Finite-size gap criteria for a 5-state chain with a matrix-product ground state

On an infinite chain with the states |0⟩, |1⟩, |2⟩, |3⟩, |4⟩, Ω has amplitudes ⋯A(s₁)A(s₂)⋯, where
A(0) = [[0,0,1], [0,0,0], [0,2,0]]
A(1) = [[2,0,0], [0,0,0], [0,0,−2]]
A(2) = [[0,0,0], [0,2,0], [0,0,0]]
A(3) = [[0,1,0], [0,0,−1], [−1,0,0]]
A(4) = [[0,0,0], [1,0,0], [0,−1,0]]
In H = Σhᵢ, each h projects 2 adjacent sites on the kernel of their density matrix in Ω. Bound the bulk gap Δ.

All bounds are rounded outwards (lower ones down, upper ones up). The percentage width comes from the printed bounds, as does the factor after “at least”, which is rounded down.

The entries of A(s₁)A(s₂) give the 2-site states that occur in Ω:
(1,1): −|03⟩ + 4|11⟩ + |34⟩
(1,2): 2|00⟩ − |04⟩ + 2|13⟩ + 2|32⟩
(1,3): −2|01⟩ + 2|10⟩ − |33⟩
(2,1): 2|24⟩ + |33⟩ + 2|41⟩
(2,2): 4|22⟩ − 2|30⟩ + |34⟩ + |43⟩
(2,3): −2|23⟩ + 2|31⟩ + |40⟩
(3,1): 2|04⟩ + 2|13⟩ − 2|31⟩ − |44⟩
(3,2): 4|02⟩ − 4|10⟩ + 2|14⟩ − |33⟩ − 2|42⟩
(3,3): −2|03⟩ + 4|11⟩ − |30⟩ + |43⟩
They span 9 of 25 dimensions. Products of length 2 span all 3×3 matrices and 3 sites have exactly 9 zero-energy states. So on any longer stretch those differ only by their end indices, and Ω is the infinite chain's only one. The range of h is the orthogonal complement, spanned by these vectors:
|12⟩
|20⟩
|21⟩
|00⟩ − |32⟩; |00⟩ − |13⟩ − |23⟩ − |31⟩; |23⟩ + 2|40⟩; |00⟩ − |13⟩ − 2|44⟩; |00⟩ + 2|04⟩ − |13⟩ + |23⟩ + |31⟩ + |32⟩
|14⟩ + |42⟩; |24⟩ − |41⟩; |01⟩ + |02⟩ + |10⟩; |02⟩ − |14⟩ + |42⟩; |01⟩ − |14⟩ + |24⟩ − 2|33⟩
|03⟩ − |22⟩ − |30⟩ + |34⟩ + |43⟩; 2|03⟩ + |11⟩ − 2|30⟩ − 2|34⟩ − 2|43⟩; 2|03⟩ + |11⟩ + |22⟩ + 2|30⟩ − 2|34⟩ + 2|43⟩

H² is H plus anticommutators, and only those of overlapping terms can be negative. Projectors obey {h₁,h₂} ≥ −c(h₁ + h₂), where c² is the largest eigenvalue x < 1 of h₁h₂. Its distinct blocks with such an x above 0:
On the 39 states connected to |000⟩ h₁ and h₂ have ranks 24 and 24; x = 0.702
On the 42 states connected to |001⟩ h₁ and h₂ have ranks 27 and 27; x = 0.598
On the 41 states connected to |003⟩ h₁ and h₂ have ranks 26 and 26; x = 0.647
So c ≤ 0.838: H² ≥ (1 − 2c)H has coefficient −0.676 and fails.

Finite-size criteria. Let εₘ be the least nonzero level of m consecutive terms. Here ε₃ ≥ 0.1611, so for weights wⱼ the translates of (Σwⱼhⱼ)² sum to at least ε₃(Σwⱼ)²H/3, by Cauchy–Schwarz. That sum counts the products of terms n apart with weight qₙ = Σwⱼwⱼ₊ₙ. Compared with q₁H², it lacks only products of commuting terms, which are ≥ 0, and h² = h bounds its excess.
Knabe's flat weights: w = (1, 1, 1), q = (3, 2, 1), so 2H² + H ≥ (3²/3)·0.1611H, which is empty unless ε₃ > 1/3.
Gosset and Mozgunov's j(m + 1 − j): w = (3, 4, 3), q = (34, 24, 9), so 24H² + 10H ≥ (10²/3)·0.1611H, which is empty unless ε₃ > 3/10.

The transfer map E(X) = ΣA(s)XA(s)ᵀ is [[4,1,1], [1,4,1], [1,5,4]] on X₁₁,X₂₂,X₃₃ and [[0,−1,0], [−1,0,1], [−1,2,−4]] on X₁₂,X₂₃,X₃₁ (likewise transposed). From (x − 2)(x − 3)(x − 7)(x³ + 4x² − 3x − 5)² = 0 its top eigenvalue is λ = 7, with left eigenvector L = diag(1, 2, 1) and right R = diag(1, 1, 2). The next in modulus is −4.423, so the correlation length is 2.18.

One site has density matrix [[6,0,0,0,−2], [0,12,0,0,0], [0,0,8,0,0], [0,0,0,6,0], [−2,0,0,0,3]]/35. A single mode Σₓe^(ikx)(Oₓ − ⟨O⟩)Ω is orthogonal to Ω, so Δ is at most its energy f/S, where f and S are the Fourier sums over all x of ⟨O₀†HOₓ⟩ and of the connected Cₓ = ⟨O₀†Oₓ⟩. The 9 best distinct bounds from the |s⟩⟨t|, with k the best multiple of π/2 or π/3 for each O:
O | ⟨O⟩ | C₀, C₁, C₂ | f | k | S | Δ ≤
|0⟩⟨1| | 0 | 12/35, −8/245, 48/1715 | 0.3557 + 0.09580 cos k | π | 0.5592 | 0.465
|1⟩⟨0| | 0 | 6/35, −8/245, 48/1715 | 0.1522 + 0.008171 cos k | π | 254/655 | 0.372
|1⟩⟨1| | 12/35 | 276/1225, 96/1225, 192/8575 | 0.1696 + 0.01472 cos k | 0 | 0.4447 | 0.415
|1⟩⟨3| | 0 | 6/35, −4/245, 24/1715 | 0.1582 + 0.01461 cos k | π | 0.2883 | 0.499
|1⟩⟨4| | 0 | 3/35, 0, −4/1715 | 0.08752 + 0.001143 cos k | π/2 | 0.09041 | 0.969
|2⟩⟨2| | 8/35 | 216/1225, 96/1225, 192/8575 | 0.1574 + 0.06167 cos k | 0 | 0.3958 | 0.554
|3⟩⟨1| | 0 | 12/35, −4/245, 24/1715 | 0.383 + 0.0575 cos k | π | 0.460 | 0.708
|3⟩⟨4| | 0 | 3/35, 2/245, −3/1715 | 0.0951 + 0.0490 cos k | π | 257/4585 | 0.823
|4⟩⟨3| | 0 | 6/35, 2/245, −3/1715 | 0.223 + 0.0810 cos k | π | 130/917 | 1.01
Optimizing a plane wave of one tensor B that replaces the A's on 1, 2, 3 sites (36, 180, 900 parameters, 7 s) gives Δ ≤ 0.0748, 0.0690, 0.0684 at k = π.

The lower bounds from each length follow, but no length makes a finite-size criterion positive. A semidefinite program also finds a γ for which H² − γH splits into positive m-term pieces and positive distant products, so Δ ≥ γ.
m | largest matrix | εₘ ≥ | unknowns in the program | γ | seconds
2 | 42 | 0.1620 | 39 | fails (≈ −0.35) | 0.08
3 | 209 | 0.1611 | 2190 | 0.0346 | 7

So 0.0346 ≤ Δ ≤ 0.0684, a width of 49% of the upper bound. The level ε₃ exceeds Δ by a factor of at least 2.3.